H₅⁴⁺ as an irregular planar cluster, lowest π state: a lower bound from the local energy, built term by term

An electron moves around these fixed nuclei, with positions (x, y, z) in bohr:
  1: charge 1 at (−1.4, −1, 0)
  2: charge 1 at (2.2, −2.6, 0)
  3: charge 1 at (−4.7, 0, 0)
  4: charge 1 at (0.5, 2.9, 0)
  5: charge 1 at (3.4, 0.8, 0)
E is the lowest level that is odd in z. In atomic units, without the constant repulsion between the nuclei, H = −∇²/2 + V, where V is the sum over the nuclei of −(charge)/(distance from the nucleus). The lowest such state is χ = z times a positive function, as it has no nodes beyond those that its symmetry forces. Since ∇²χ = 0, ∇²(χf) = χΔf, where Δf = ∇²f + 2∇χ·∇f/χ.
A variational calculation with many Gaussians gives E ≈ −0.9915 (computed). The task is to prove a lower bound without a basis set.

Terms that are alike share a coefficient, and are written as sums:
  Σ is over all the nuclei
  Σ_A is over nucleus 1
  Σ_B is over nucleus 2
  Σ_C is over nucleus 3
  Σ_D is over nucleus 4
  Σ_F is over nucleus 5
  Σ_L is over the pair (2, 5), 3.6 apart
  Σ_M is over the pair (4, 5), 3.6 apart
  Σ_O is over the pair (1, 4), 4.3 apart
  Σ_P is over the pair (1, 5), 5.1 apart
  Σ_T is over the triple (1, 2, 5)
Inside a sum, a, b and d are the electron's distances from the first, second and third nucleus. So |∇a| = 1 and Δa = 4/a, and c = ∇a·∇b is the cosine of the angle between the directions to the two nuclei. Also r² = x² + y² + z².

The local energy of φ = χ exp(−S) is
  W = Hφ/φ = V + ΔS/2 − |∇S|²/2.
For any state ψ of this symmetry, integration by parts gives ⟨ψ|H − W|ψ⟩ = ∫|∇ψ − ψ∇φ/φ|²/2 ≥ 0, so E ≥ inf W (Barta's inequality). Here S must be finite inside the region. It may have cusps, but no kink across a surface, which would add a delta function to W. W is concave in the coefficients of S, so optimizing them is a convex problem with one constraint for each configuration, and only a few constraints are active. Adding a multiple of f to S changes W at the rate Δf/2 − ∇S·∇f. It can raise the best bound by at most its coefficient times the sum of these rates, weighted by the active constraints' Lagrange multipliers. Limits are for ε → 0⁺. Where W diverges, the constraint is that its leading coefficient is not negative, and the rates are those of that coefficient. The rates use the printed coefficients. Multipliers and optimized values are only computed. The multipliers add up to 1, apart from those where W diverges, and negligible ones are left out. “Proved” means that W ≥ the bound was verified for all configurations by interval arithmetic on boxes, with 1/r as a coordinate far away, and with each pole bounded through its coefficient. Proved bounds are rounded down, and the gaps and their percentages come from the bounds and E as printed.

Start with S = α Σ_A(a) + β Σ_B(a) + γ Σ_C(a) + δ Σ_D(a) + η Σ_F(a), a product of orbitals on all the nuclei. W's poles at the nuclei must not be negative, so α ≥ 1/2, β ≥ 1/2, γ ≥ 1/2, δ ≥ 1/2 and η ≥ 1/2. But far away all the ∇a are parallel, so |∇S|² tends to at least 25/4, and the best bound is only −25/8. S needs each cusp only near its own nucleus.

Each new term comes from a scan of simple ones, with additive constants sized from the variational calculation. Every candidate in turn is added, with all the coefficients roughly optimized, and one is picked by how close its bound comes to the computed E, with a penalty for a long formula. The other candidates shown are sampled afterwards, favouring those that gain, but leaving out any that beat it or nearly tie. Pairs of the candidates shown are tried too, though some may be skipped. A pair is kept only if it looks clearly better than those tried that include the term picked and have no tiny coefficient. The search also tries dropping a term that it added earlier, or changing any additive constant in it. These tries are reported only when they are adopted.

Round 1. About 380 candidates are tried for a term ζf, including these:
  f = ln(Σ_A(exp(−a)) + Σ_B(exp(−a)) + Σ_C(exp(−a)) + 1.5 Σ_D(exp(−a)) + Σ_F(exp(−a))).
  f = ln(Σ(exp(−0.4a))), for which, with m for the sum, ∇m = Σ((−0.4 exp(−0.4a))∇a), Δm = Σ((0.16 − 1.6/a) exp(−0.4a)) and Δf = Δm/m − |∇m|²/m².
  f = x/√(2 + r²), Δf = 3r²x/((2 + r²)²√(2 + r²)) − 7x/((2 + r²)√(2 + r²)).
  f = Σ_T(ln(a² + b² + d²)).
With all the coefficients optimized again:
  f | best ζ | bound
  ln(Σ_A(exp(−a)) + Σ_B(exp(−a)) + Σ_C(exp(−a)) + 1.5 Σ_D(exp(−a)) + Σ_F(exp(−a))) | −0.47 | −1.054
  ln(Σ(exp(−0.4a))) | −1.9 | −1.013
  x/√(2 + r²) | no gain (meaning under about 1% of what is left to gain)
  Σ_T(ln(a² + b² + d²)) | no gain
Keep ln(Σ(exp(−0.4a))), so that S = α Σ_A(a) + β Σ_B(a) + γ Σ_C(a) + δ Σ_D(a) + η Σ_F(a) + ζ ln(Σ(exp(−0.4a))).
With ζ = −1.86, η = 0.09, δ = 0.068, γ = 0.02, β = 0.054 and α = 0.16, E ≥ −1.014 is proved, which leaves a gap of 0.023 to the computed E.
At the optimum, the active constraints are:
  (1) (−0.59, −0.3, 2.34), 2.6 from nucleus 1: multiplier 0.84
  (2) (4.6, 1.1, 0), 1.2 from nucleus 5: multiplier 0.07
  (3) (2.9, −3.2, 0), 0.92 from nucleus 2: multiplier 0.05
  (4) (0.7, 4, 0), 1.1 from nucleus 4: multiplier 0.04

Round 2. About 310 candidates are tried for a term κf, including these:
  f = Σ_O(b/(1 + a)), Δf = Σ_O(4/(b(1 + a)) − 4b/(a(1 + a)²) − 2c/(1 + a)² + 2b/(1 + a)³).
  f = Σ_O(b/(3 + a)), Δf = Σ_O(4/(b(3 + a)) − 4b/(a(3 + a)²) − 2c/(3 + a)² + 2b/(3 + a)³).
  f = Σ_L(ab/(10 + a + b)), Δf = Σ_L(4a/(b(10 + a + b)) + 4b/(a(10 + a + b)) + 2c/(10 + a + b) − 2a(3 + c)/(10 + a + b)² − 2b(3 + c)/(10 + a + b)² + 4ab(1 + c)/(10 + a + b)³).
  f = √(20 + r²), Δf = 5/√(20 + r²) − r²/((20 + r²)√(20 + r²)).
  f = 1/Σ(a), for which, with m for the sum, ∇m = Σ((1)∇a), Δm = Σ(4/a) and Δf = 2|∇m|²/m³ − Δm/m².
One more from the sample is left out, because its weighted sum of rates is unreliable.
With all the coefficients optimized again:
  f | rates at (1), (2), (3), (4) | weighted sum | best κ | bound
  Σ_O(b/(1 + a)) | 0.042, 0.0080, −0.00059, 0.12 | 0.041 | 0.025 | −1.0124
  Σ_O(b/(3 + a)) | 0.0055, −0.0050, −0.027, 0.088 | 0.0064 | no gain
  Σ_L(ab/(10 + a + b)) | −0.0036, 0.14, 0.29, −0.15 | 0.015 | 0.099 | −1.0116
  √(20 + r²) | 0.11, −0.42, −0.35, −0.31 | 0.033 | 0.51 | −1.0045
  1/Σ(a) | 0.00055, 0.0037, 0.0028, 0.0033 | 0.00099 | 6.7 | −1.0076
Keep √(20 + r²), so that S = α Σ_A(a) + β Σ_B(a) + γ Σ_C(a) + δ Σ_D(a) + η Σ_F(a) + ζ ln(Σ(exp(−0.4a))) + κ√(20 + r²).
With κ = 0.5, ζ = −2.48, η = −0.01, δ = −0.08, γ = −0.07, β = −0.07 and α = 0.007, E ≥ −1.0048 is proved, which leaves a gap of 0.013.
At the optimum, the active constraints are:
  (1) (1.17, 0.89, 2.28), 3.1 from nucleus 4: multiplier 0.38
  (2) (−2, −3, 0), 2.1 from nucleus 1: multiplier 0.38
  (3) (1, 0.9, 0), 2.1 from nucleus 4: multiplier 0.12
  (4) (2.7, 3.4, 0), 2.3 from nucleus 4: multiplier 0.12

Round 3. About 310 candidates are tried for a term νf, including these:
  f = ln(Σ_A(exp(−a)) + 2 Σ_B(exp(−a)) + Σ_C(exp(−a)) + Σ_D(exp(−a)) + Σ_F(exp(−a))).
  f = z²/(5 + r²), Δf = 6/(5 + r²) − 18z²/(5 + r²)² + 8r²z²/(5 + r²)³.
  f = Σ_O(ln(20 + ab)), Δf = Σ_O(4a/(b(20 + ab)) + 4b/(a(20 + ab)) + 2c/(20 + ab) − a²/(20 + ab)² − b²/(20 + ab)² − 2abc/(20 + ab)²).
  f = Σ_L(ab/(a + b)), Δf = Σ_L(4a/(b(a + b)) + 4b/(a(a + b)) + 2c/(a + b) − 2a(3 + c)/(a + b)² − 2b(3 + c)/(a + b)² + 4ab(1 + c)/(a + b)³).
  f = Σ_L(ln(20 + ab)), Δf = Σ_L(4a/(b(20 + ab)) + 4b/(a(20 + ab)) + 2c/(20 + ab) − a²/(20 + ab)² − b²/(20 + ab)² − 2abc/(20 + ab)²).
  f = x²y²/(20 + r²)³, Δf = 2x²/(20 + r²)³ + 2y²/(20 + r²)³ − 78x²y²/(20 + r²)⁴ + 48r²x²y²/(20 + r²)⁵.
  f = Σ_O((a − b)⁴), Δf = Σ_O(16(a − b)³/a − 16(a − b)³/b + 24(1 − c)(a − b)²).
With all the coefficients optimized again:
  f | rates at (1), (2), (3), (4) | weighted sum | best ν | bound
  ln(Σ_A(exp(−a)) + 2 Σ_B(exp(−a)) + Σ_C(exp(−a)) + Σ_D(exp(−a)) + Σ_F(exp(−a))) | 0.17, 0.11, −0.35, 0.077 | 0.074 | 0.057 | −1.0018
  z²/(5 + r²) | −0.12, 0.17, 0.44, 0.13 | 0.087 | 0.030 | −1.0031
  Σ_O(ln(20 + ab)) | 0.012, −0.033, 0.15, 0.000083 | 0.010 | 0.11 | −1.0037
  Σ_L(ab/(a + b)) | 0.021, −0.082, 0.33, 0.0028 | 0.017 | 0.048 | −1.0039
  Σ_L(ln(20 + ab)) | 0.017, −0.048, 0.15, −0.014 | 0.0045 | 0.12 | −1.0041
  x²y²/(20 + r²)³ | 0.000039, −0.00088, 0.000020, −0.00099 | −0.00044 | −11 | −1.0015
  Σ_O((a − b)⁴) | 5.4, −210, 15, −140 | −93 | −0.000043 | −1.0018
Keep x²y²/(20 + r²)³, so that S = α Σ_A(a) + β Σ_B(a) + γ Σ_C(a) + δ Σ_D(a) + η Σ_F(a) + ζ ln(Σ(exp(−0.4a))) + κ√(20 + r²) + νx²y²/(20 + r²)³.
With ν = −10, κ = 0.5, ζ = −2.4, η = 0, δ = −0.074, γ = −0.07, β = −0.069 and α = 0.017, E ≥ −1.0019 is proved, which leaves a gap of 0.010.
At the optimum, the active constraints are:
  (1) (1.74, −0.07, 2.38), 3.0 from nucleus 5: multiplier 0.4
  (2) (−1.4, −3.3, 0), 2.3 from nucleus 1: multiplier 0.2
  (3) (−1.7, 0.8, 0.6), 1.9 from nucleus 1: multiplier 0.18
  (4) (5.4, −0.2, 0), 2.2 from nucleus 5: multiplier 0.1
  (5) (1, 1, 0.7), 2.1 from nucleus 4: multiplier 0.06
  (6) (0.7, 4.5, 0), 1.6 from nucleus 4: multiplier 0.06

Round 4. About 310 candidates are tried for a term τf, including these:
  f = Σ_D(ln(5 + a²)), Δf = Σ_D(10/(5 + a²) − 4a²/(5 + a²)²).
  f = ln(Σ(1/(5 + a))), for which, with m for the sum, ∇m = Σ((−1/(5 + a)²)∇a), Δm = Σ(2/(5 + a)³ − 4/(a(5 + a)²)) and Δf = Δm/m − |∇m|²/m².
  f = Σ_P(a/(1 + b)), Δf = Σ_P(4/(a(1 + b)) − 4a/(b(1 + b)²) − 2c/(1 + b)² + 2a/(1 + b)³).
  f = z²/√(2 + r²), Δf = −9z²/((2 + r²)√(2 + r²)) + 3r²z²/((2 + r²)²√(2 + r²)) + 6/√(2 + r²).
  f = Σ_M(1/(2 + ab)), Δf = Σ_M(−4a/(b(2 + ab)²) − 4b/(a(2 + ab)²) − 2c/(2 + ab)² + 2a²/(2 + ab)³ + 2b²/(2 + ab)³ + 4abc/(2 + ab)³).
With all the coefficients optimized again:
  f | rates at (1), (2), (3), (4), (5), (6) | weighted sum | best τ | bound
  Σ_D(ln(5 + a²)) | −0.026, −0.18, 0.25, −0.21, 0.44, 0.11 | 0.011 | 0.026 | −1.0013
  ln(Σ(1/(5 + a))) | 0.0063, 0.021, −0.042, 0.047, −0.062, 0.036 | 0.0023 | 1.4 | −0.9999
  Σ_P(a/(1 + b)) | 0.0031, 0.014, 0.093, −0.033, 0.057, −0.030 | 0.019 | 0.018 | −1.0012
  z²/√(2 + r²) | −0.36, 0.78, 1.1, 0.54, 1.1, 0.63 | 0.37 | 0.0053 | −1.0003
  Σ_M(1/(2 + ab)) | 0.0075, 0.0051, −0.0026, 0.024, −0.050, 0.032 | 0.0049 | no gain
Keep ln(Σ(1/(5 + a))), so that S = α Σ_A(a) + β Σ_B(a) + γ Σ_C(a) + δ Σ_D(a) + η Σ_F(a) + ζ ln(Σ(exp(−0.4a))) + κ√(20 + r²) + νx²y²/(20 + r²)³ + τ ln(Σ(1/(5 + a))).
With τ = 1.4, ν = −8, κ = 0.33, ζ = −2.42, η = 0.048, δ = −0.009, γ = −0.02, β = −0.009 and α = 0.075, E ≥ −1.0002 is proved, which leaves a gap of 0.0087.

So far, S = 0.075 Σ_A(a) − 0.009 Σ_B(a) − 0.02 Σ_C(a) − 0.009 Σ_D(a) + 0.048 Σ_F(a) − 2.42 ln(Σ(exp(−0.4a))) + 0.33√(20 + r²) − 8x²y²/(20 + r²)³ + 1.4 ln(Σ(1/(5 + a)))
gives E ≥ −1.0002. The gap is 0.88% of the binding energy, −E.

The search went further. Those steps are left out, as each gained little or was not proved, but they did lead to a better bound. The best one proved is E ≥ −0.9992, which leaves a gap of 0.0077, and comes from
  S = 0.079 Σ_A(a) − 0.002 Σ_B(a) − 0.02 Σ_C(a) + 0.0008 Σ_D(a) + 0.043 Σ_F(a) − 2.62 ln(Σ(exp(−0.4a))) + 0.3√(20 + r²) − 6x²y²/(20 + r²)³ + 1.7 ln(Σ(1/(5 + a))) + 0.04 ln(0.5 Σ_A(exp(−a)) + Σ_B(exp(−a)) + Σ_C(exp(−a)) + Σ_D(exp(−a)) + Σ_F(exp(−a))).